Ising model on the layered tetragonal lattice, with J₁, J₂, J₄, J₅ and J₆

The infinite layered tetragonal lattice consists of the integer points (x, y, z), with metric R² = 2x² + 2y² + 3z². Each site has a spin σ = ±1, and H = Σ J σᵢσⱼ, counting each pair once, with couplings labelled by symmetry class.

class | R² | example | pairs per site
1 | 2 | (0,0,0) to (1,0,0) | 2
2 | 3 | (0,0,0) to (0,0,1) | 1
4 | 5 | (0,0,0) to (1,0,1) | 4
5 | 7 | (0,0,0) to (1,1,1) | 4
6 | 8 | (0,0,0) to (2,0,0) | 2

Bound the ground-state energy per site, E₀, for (J₁, J₂, J₄, J₅, J₆) = (3, 3, 1, 1, 2), (−3, 1, 1, −1, 2), (4, −1, 2, 2, 1), (4, 4, −3, −3, 2) and (4, −2, −1, 1, 1).

With spatial averages C = ⟨σᵢσⱼ⟩, the energy per site is E = 2J₁C₁ + J₂C₂ + 4J₄C₄ + 4J₅C₅ + 2J₆C₆. An inequality that holds in every state of a small cluster can be averaged over all the cluster's symmetry images. That makes it a linear constraint on these moments in any configuration, periodic or not. Below, a, b, c, … are the values on a cluster's sites, in order, and brackets give the classes of their pairs. Each step adds a constraint that the last optimum violates, and minimizes E again. The steps were picked from a wider search, with the final certificate known.

For (3, 3, 1, 1, 2), E = 6C₁ + 3C₂ + 4C₄ + 4C₅ + 4C₆. Term by term, E ≥ −21 at the moments (C₁, C₂, C₄, C₅, C₆) = (−1, −1, −1, −1, −1).
On the right triangle a (0,0,0), b (1,0,0), c (0,0,1) [ab in class 1; ac in 2; bc in 4], ⟨(a+b+c)²⟩ = 3 + 2C₁ + 2C₂ + 2C₄ ≥ 1, as the sum is odd, so L₁ = 1 + C₁ + C₂ + C₄ ≥ 0. It was −2 at the last optimum; now linear programming gives E ≥ −15 at (−1, 1, −1, −1, −1).
On the triangle a (0,0,0), b (2,0,0), c (1,1,1) [ac, bc in 5; ab in 6], (a+b+c)² ≥ 1 gives L₂ = 1 + 2C₅ + C₆ ≥ 0. It was −2; now E ≥ −11 at (−1, 1, −1, 0, −1).
On (0,0,0), (1,0,0), (2,0,0) [ab, bc in 1; ac in 6], (a+b+c)² ≥ 1 gives L₃ = 1 + 2C₁ + C₆ ≥ 0. It was −2; now E ≥ −8 at (0, 0, −1, 0, −1).
On (0,0,0), (2,0,0), (1,0,1) [ac, bc in 4; ab in 6], (a+b+c)² ≥ 1 gives L₄ = 1 + 2C₄ + C₆ ≥ 0. It was −2; now E ≥ −7 at (−1, 1, −1, −1, 1).
The certificate is E + 7 = 3L₁ + 2L₂ + (3/2)L₃ + (1/2)L₄, in which no term is negative. From above, a search of periodic cells suggests σ = −1 only where x − y + 2z ≡ 0, 1 mod 4 (4-site cell). Per cell 4 of 8, 4 of 4, 8 of 16, 8 of 16 and 8 of 8 pairs are antiparallel, and the moments are (0, −1, 0, 0, −1), so E₀ = −7.
Relative to the ordering energy (a uniformly random configuration’s energy minus this one’s), 7, the gap went 200%, 114%, 57%, 14%, 0, and dropping one constraint reopens it to 86% (L₁), 57% (L₂), 43% (L₃) or 14% (L₄). The simpler choice of σ = −1 only where x + y + z ≡ 0 mod 2 (2-site cell) has moments (−1, −1, 1, −1, 1), so the certificate's nonzero term is L₄ = 4, and it lies (1/2)·4 = 2 above the lower bound.

For (−3, 1, 1, −1, 2), E = −6C₁ + C₂ + 4C₄ − 4C₅ + 4C₆. With L₁ to L₄, E ≥ −15 at (1, −1, 0, 1, −1).
On (0,0,0), (0,1,0), (1,0,1) [ab in 1; ac in 4; bc in 5], (a−b+c)² ≥ 1 gives L₅ = 1 − C₁ + C₄ − C₅ ≥ 0. It was −1; now E ≥ −11 at (1, −1, 0, 0, −1).
On the sites of L₃, (a−b+c)² ≥ 1 gives L₆ = 1 − 2C₁ + C₆ ≥ 0. It was −2; now E ≥ −9 at (0, −1, 0, 1, −1).
On the sites of L₂, (a+b−c)² ≥ 1 gives L₇ = 1 − 2C₅ + C₆ ≥ 0. It was −2; now E ≥ −7 at (1/3, −1, −1/3, 1/3, −1/3).
On a (−1,0,0), b (0,0,0), c (1,0,0), d (0,−1,1), e (0,1,1) [ab, bc in 1; bd, be in 4; ad, ae, cd, ce in 5; ac, de in 6], ⟨(b+d+e−a−c)²⟩ = 5 − 4C₁ + 4C₄ − 8C₅ + 4C₆ ≥ 1, so L₈ = 1 − C₁ + C₄ − 2C₅ + C₆ ≥ 0. It was −2/3; now E ≥ −6 at (1/2, −1, −1/2, 0, 0).
The certificate is E + 6 = (3/4)L₄ + L₅ + (7/4)L₆ + (3/2)L₈ + (1 + C₂). Take σ = −1 only where y + 2z ≡ 0, 1 mod 4 (4-site cell). Per cell 2 of 8, 4 of 4, 12 of 16, 8 of 16 and 4 of 8 pairs are antiparallel, which matches the optimum, so E₀ = −6.
Relative to the ordering energy, 6, the gap went 150%, 83%, 50%, 17%, 0, and dropping one constraint reopens it to 5.6% (L₄), 17% (L₅), 39% (L₆) or 17% (L₈). For general couplings the multipliers are (J₁ + 6J₄ + 4J₅ + 2J₆)/4 on L₄, 2J₄ − J₁ − 2J₆ on L₅, (4J₅ + 2J₆ − 3J₁ − 2J₄)/4 on L₆, (J₁ − 2J₄ − 4J₅ + 2J₆)/2 on L₈ and J₂ on (1 + C₂). Varying J₄ alone, the proof holds for 1/2 ≤ J₄ ≤ 5/2. Below 1/2 the structure is beaten by σ = −1 only where x − y + 2z ≡ 0, 1 mod 4 (4-site cell), with moments (0, −1, 0, 0, −1). Above 5/2 it is beaten by σ = −1 only where z ≡ 0 mod 2 (2-site cell), with moments (1, −1, −1, −1, 1).

For (4, −1, 2, 2, 1), E = 8C₁ − C₂ + 8C₄ + 8C₅ + 2C₆. With L₁ to L₈, E ≥ −23 at (−1, 1, −1, −1, 1).
On the sites of L₅, (a+b+c)² ≥ 1 gives L₉ = 1 + C₁ + C₄ + C₅ ≥ 0. It was −2; now E ≥ −29/3 at (−1/3, 1, −1/3, −1/3, −1/3).
On the sites of L₈, ⟨(a+b+c+d+e)²⟩ = 5 + 4C₁ + 4C₄ + 8C₅ + 4C₆ ≥ 1, so L₁₀ = 1 + C₁ + C₄ + 2C₅ + C₆ ≥ 0. It was −2/3; now E ≥ −9 at (−1/2, 1, −1/2, 0, 0).
The certificate is E + 9 = (1/2)L₃ + (1/2)L₄ + 6L₉ + L₁₀ + (1 − C₂). Take σ = −1 only where 2x + y ≡ 0, 1 mod 4 (4-site cell). Per cell 6 of 8, 0 of 4, 12 of 16, 8 of 16 and 4 of 8 pairs are antiparallel, which matches the optimum, so E₀ = −9.
Relative to the ordering energy, 9, the gap went 156%, 7.4%, 0, and dropping one constraint reopens it to 7.4% (L₃), 4.4% (L₄), 67% (L₉) or 7.4% (L₁₀). For general couplings the multipliers are (3J₁ − 2J₄ − 4J₅ + 2J₆)/4 on L₃, (6J₄ + 2J₆ − J₁ − 4J₅)/4 on L₄, J₁ + 2J₄ − 2J₆ on L₉, (4J₅ + 2J₆ − J₁ − 2J₄)/2 on L₁₀ and −J₂ on (1 − C₂). Varying J₅ alone, the proof holds for 3/2 ≤ J₅ ≤ 5/2. Below 3/2 the structure is beaten by σ = −1 only where x + y ≡ 0 mod 2 (2-site cell), with moments (−1, 1, −1, 1, 1). Above 5/2 it is beaten by σ = −1 only where y ≡ 0 mod 2 (2-site cell), with moments (0, 1, 0, −1, 1).

For (4, 4, −3, −3, 2), E = 8C₁ + 4C₂ − 12C₄ − 12C₅ + 4C₆. With L₁ to L₁₀, E ≥ −32 at (−1, −1, 1, 1, 1).
On the sites of L₅, (a+b−c)² ≥ 1 gives L₁₁ = 1 + C₁ − C₄ − C₅ ≥ 0. It was −2; now E ≥ −20 at (0, −1, 1, 0, −1).
On the sites of L₁, (a−b+c)² ≥ 1 gives L₁₂ = 1 − C₁ + C₂ − C₄ ≥ 0. It was −1; now E ≥ −16 at (−1/3, −1, 1/3, 1/3, −1/3).
On the sites of L₈, ⟨(a+b+c−d−e)²⟩ = 5 + 4C₁ − 4C₄ − 8C₅ + 4C₆ ≥ 1, so L₁₃ = 1 + C₁ − C₄ − 2C₅ + C₆ ≥ 0. It was −2/3; now E ≥ −14 at (−1/2, −1, 1/2, 0, 0).
The certificate is E + 14 = L₃ + 6L₁₁ + 3L₁₂ + 3L₁₃ + (1 + C₂). Take σ = −1 only where 2x + y + 2z ≡ 0, 1 mod 4 (4-site cell). Per cell 6 of 8, 4 of 4, 4 of 16, 8 of 16 and 4 of 8 pairs are antiparallel, which matches the optimum, so E₀ = −14.
Relative to the ordering energy, 14, the gap went 129%, 43%, 14%, 0, and dropping one constraint reopens it to 4.8% (L₃), 43% (L₁₁), 14% (L₁₂) or 14% (L₁₃). As C₆ = (1/2)L₃ − L₁₁ + (1/2)L₁₂ + (1/2)L₁₃ − (1/2)(1 + C₂), any configuration within ε of E₀ has −(1/2)ε ≤ C₆ ≤ (1/2)ε.

For (4, −2, −1, 1, 1), E = 8C₁ − 2C₂ − 4C₄ + 4C₅ + 2C₆. With L₁ to L₁₃, E ≥ −16 at (−1, 1, 1, −1, 1).
On the sites of L₁, (a+b−c)² ≥ 1 gives L₁₄ = 1 + C₁ − C₂ − C₄ ≥ 0. It was −2; now E ≥ −12 at (−1, −1, 1, −1, 1).
The certificate is E + 12 = 2L₂ + 2L₁₄ + 6(1 + C₁) + 2(1 − C₄). Take σ = −1 only where x + y + z ≡ 0 mod 2 (2-site cell). Per cell 4 of 4, 2 of 2, 0 of 8, 8 of 8 and 0 of 4 pairs are antiparallel, which matches the optimum, so E₀ = −12.
Relative to the ordering energy, 12, the gap went 33%, 0, and dropping one constraint reopens it to 33% (L₁₄). Dropping just L₂ costs nothing. The simpler choice of σ = +1 everywhere has moments (1, 1, 1, 1, 1), so the certificate's nonzero terms are L₂ = 4 and 1 + C₁ = 2, and it lies 2·4 + 6·2 = 20 above the lower bound.

The searches whose results were kept took 0.01 s, with candidate clusters and inequalities already listed.